Sturmian bounds for He₂H₆⁹⁺ as a piece of the square lattice

Nuclei 1–8, of charges 1, 2, 1, 1, 1, 1, 2, 1, are fixed in the xy plane at (0,0), (0,1), (1,0), (1,1), (2,0), (2,1), (3,1) and (3,2), in units of 0.6. An electron in ℝ³, at distances r₁, …, r₈ from them, has H = −½Δ − 1/r₁ − 2/r₂ − 1/r₃ − 1/r₄ − 1/r₅ − 1/r₆ − 2/r₇ − 1/r₈ in atomic units. We enclose its ground energy E.

Bounds are rounded outwards (lower ones down, upper ones up), and the ratios Mv/v up for E's lower bound and down for its upper one. Gaps and percentages of −E come from the printed bounds.

The point group is Cs, and no two sites are equivalent. The table gives the distances Rᵢⱼ, the potential of the other charges Zⱼ, and ⟨H⟩ (rounded up) in each nucleus's own 1s orbital. Distances, overlaps and matrices are shown rounded, but used unrounded.
site | to 1 | to 2 | to 3 | to 4 | to 5 | to 6 | to 7 | to 8 | Σ Zⱼ/Rᵢⱼ | 1s energy
1 | 0 | 0.6 | 0.6 | 0.849 | 1.2 | 1.34 | 1.90 | 2.16 | 9.27 | −6.59
2 | 0.6 | 0 | 0.849 | 0.6 | 1.34 | 1.2 | 1.8 | 1.90 | 7.73 | −8.91
3 | 0.6 | 0.849 | 0 | 0.6 | 0.6 | 0.849 | 1.34 | 1.70 | 10.6 | −7.21
4 | 0.849 | 0.6 | 0.6 | 0 | 0.849 | 0.6 | 1.2 | 1.34 | 11.4 | −7.47
5 | 1.2 | 1.34 | 0.6 | 0.849 | 0 | 0.6 | 0.849 | 1.34 | 9.94 | −7.11
6 | 1.34 | 1.2 | 0.849 | 0.6 | 0.6 | 0 | 0.6 | 0.849 | 11.4 | −7.47
7 | 1.90 | 1.8 | 1.34 | 1.2 | 0.849 | 0.6 | 0 | 0.6 | 7.73 | −8.91
8 | 2.16 | 1.90 | 1.70 | 1.34 | 1.34 | 0.849 | 0.6 | 0 | 8.11 | −6.22
Site 2 gives E ≤ −8.91, and merging all 10 units of charge gives E ≥ −50.

In the inner product of −½Δ + k²/2, k/rᵢ = Σₙ Pᵢₙ/n, where Pᵢₙ projects on the n² Sturmians of shell n about site i (hydrogen orbitals, all with exponent k). So H ≥ −k²/2 exactly when K = Σ ZᵢPᵢₙ/n is at most k (Birman–Schwinger). Past shell N, replacing 1/n by 1/(N+1) raises K and gives a lower bound on E, while replacing it by 0 gives an upper bound. As Σₙ Pᵢₙ = 1, either leaves a finite matrix.

For N = 1, K ≤ 5 + ½Σ ZᵢPᵢ₁, and that sum's nonzero eigenvalues are those of Mᵢⱼ = S(Rᵢⱼ)Zⱼ, with the overlap S(R) = (1+kR)e^(−kR). For a positive v, the top one lies between the least and greatest (Mv)ᵢ/vᵢ (Collatz–Wielandt). At k = 6.1, S(0.6) = 0.120, S(0.849) = 0.035, S(1.2) = 0.0055, S(1.34) = 0.0026 and the rest are under 0.0005. Here are M and a v:
M | 1 | 2 | 3 | 4 | 5 | 6 | 7 | 8 | v | Mv/v
1 | 1 | 0.240 | 0.120 | 0.035 | 0.006 | 0.003 | <0.001 | <0.001 | 1 | 1.644
2 | 0.120 | 2 | 0.035 | 0.120 | 0.003 | 0.006 | <0.001 | <0.001 | 2 | 2.142
3 | 0.120 | 0.070 | 1 | 0.120 | 0.120 | 0.035 | 0.005 | <0.001 | 1 | 1.545
4 | 0.035 | 0.240 | 0.120 | 1 | 0.035 | 0.120 | 0.011 | 0.003 | 1 | 1.814
5 | 0.006 | 0.005 | 0.120 | 0.035 | 1 | 0.120 | 0.070 | 0.003 | 1 | 1.433
6 | 0.003 | 0.011 | 0.035 | 0.120 | 0.120 | 1 | 0.240 | 0.035 | 1 | 1.814
7 | <0.001 | <0.001 | 0.003 | 0.006 | 0.035 | 0.120 | 2 | 0.120 | 2 | 2.142
8 | <0.001 | <0.001 | <0.001 | 0.003 | 0.003 | 0.035 | 0.240 | 1 | 1 | 1.521
So K ≤ 5 + 2.142/2 ≤ 6.1, and E ≥ −18.605.
For the upper bound, K ≥ Σ ZᵢPᵢ₁. At k = 3.15, S(0.6) = 0.437, S(0.849) = 0.254, S(1.2) = 0.109, S(1.34) = 0.076, S(1.70) = 0.030, S(1.8) = 0.023, S(1.90) = 0.018 and S(2.16) = 0.0086. Here are M and a v:
M | 1 | 2 | 3 | 4 | 5 | 6 | 7 | 8 | v | Mv/v
1 | 1 | 0.873 | 0.437 | 0.254 | 0.109 | 0.076 | 0.035 | 0.009 | 6 | 3.269
2 | 0.437 | 2 | 0.254 | 0.437 | 0.076 | 0.109 | 0.046 | 0.018 | 8 | 3.201
3 | 0.437 | 0.507 | 1 | 0.437 | 0.437 | 0.254 | 0.153 | 0.030 | 7 | 3.286
4 | 0.254 | 0.873 | 0.437 | 1 | 0.254 | 0.437 | 0.218 | 0.076 | 8 | 3.301
5 | 0.109 | 0.153 | 0.437 | 0.254 | 1 | 0.437 | 0.507 | 0.076 | 6 | 3.385
6 | 0.076 | 0.218 | 0.254 | 0.437 | 0.437 | 1 | 0.873 | 0.254 | 8 | 3.152
7 | 0.018 | 0.046 | 0.076 | 0.109 | 0.254 | 0.437 | 2 | 0.437 | 7 | 3.234
8 | 0.009 | 0.035 | 0.030 | 0.076 | 0.076 | 0.254 | 0.873 | 1 | 4 | 3.439
So K reaches 3.152 ≥ 3.15, and E ≤ −4.96125.

More shells, with k tuned, give these bounds in interval arithmetic. Only functions invariant under Cs are needed, as the ground state is positive.
N | functions | tail 10/(N+1) | lower | upper | gap/(−E) | time
1 | 8 | 5 | −18.3 | −5.1 | 121% | 70 ms
2 | 32 | 10/3 | −12.6 | −7.7 | 45% | 40 ms
3 | 80 | 5/2 | −11.4 | −9.5 | 17% | 40 ms
4 | 160 | 2 | −11.10 | −10.43 | 6.1% | 70 ms
6 | 448 | 10/7 | −11.00 | −10.87 | 1.2% | 0.2 s
8 | 960 | 10/9 | −10.973 | −10.933 | 0.37% | 1.4 s
10 | 1760 | 10/11 | −10.967 | −10.947 | 0.18% | 4.5 s
From N = 6 to 10 the gap falls like N^−3.7. The upper bound passes site 2's −8.91 by N = 3. An uncertified Ritz calculation in 398 Gaussians gives −10.960.

A cut only misprices the weight beyond it. Here, uncertified, are the N = 10 trial state's weights ⟨Pᵢₙ⟩ in percent, the Gaussians' ⟨1/rᵢ⟩ = −∂E/∂Zᵢ, and the same derivative of the N = 2 lower bound.
site | n=1 | 2 | 3 | 4 | 5 | 6 | n>6 | ⟨1/rᵢ⟩ | at N=2
1 | 9.3 | 26.6 | 30.1 | 17.8 | 9.0 | 3.7 | 3.5 | 1.17 | 1.77
2 | 17.2 | 26.5 | 26.7 | 16.8 | 7.5 | 2.7 | 2.6 | 1.35 | 2.55
3 | 24.1 | 40.6 | 24.3 | 6.6 | 2.5 | 0.7 | 1.2 | 1.61 | 1.80
4 | 36.2 | 39.9 | 17.8 | 3.5 | 1.5 | 0.3 | 0.8 | 1.86 | 2.05
5 | 17.7 | 38.1 | 29.4 | 9.7 | 2.8 | 0.9 | 1.4 | 1.46 | 1.59
6 | 31.6 | 36.1 | 22.1 | 6.5 | 2.2 | 0.5 | 1.0 | 1.74 | 1.81
7 | 12.4 | 20.2 | 25.2 | 21.5 | 12.0 | 4.6 | 4.1 | 1.18 | 1.93
8 | 2.8 | 12.3 | 23.8 | 25.9 | 19.3 | 9.0 | 6.9 | 0.868 | 1.45
So ⟨−½Δ⟩ ≈ −10.96 + 1.17 + 2×1.35 + 1.61 + 1.86 + 1.46 + 1.74 + 2×1.18 + 0.868 ≈ 2.8. Cutting only some sites from 6 shells to 2 drops the lower bound from −11.00 to −11.42 for {7} (3.8% of −E), −11.29 for {2} (2.6%), −11.25 for {8} (2.3%), −11.14 for {1} (1.3%), −11.06 for {5} (0.55%), −11.04 for {3} (0.37%), −11.04 for {6} (0.37%) and −11.02 for {4} (0.18%).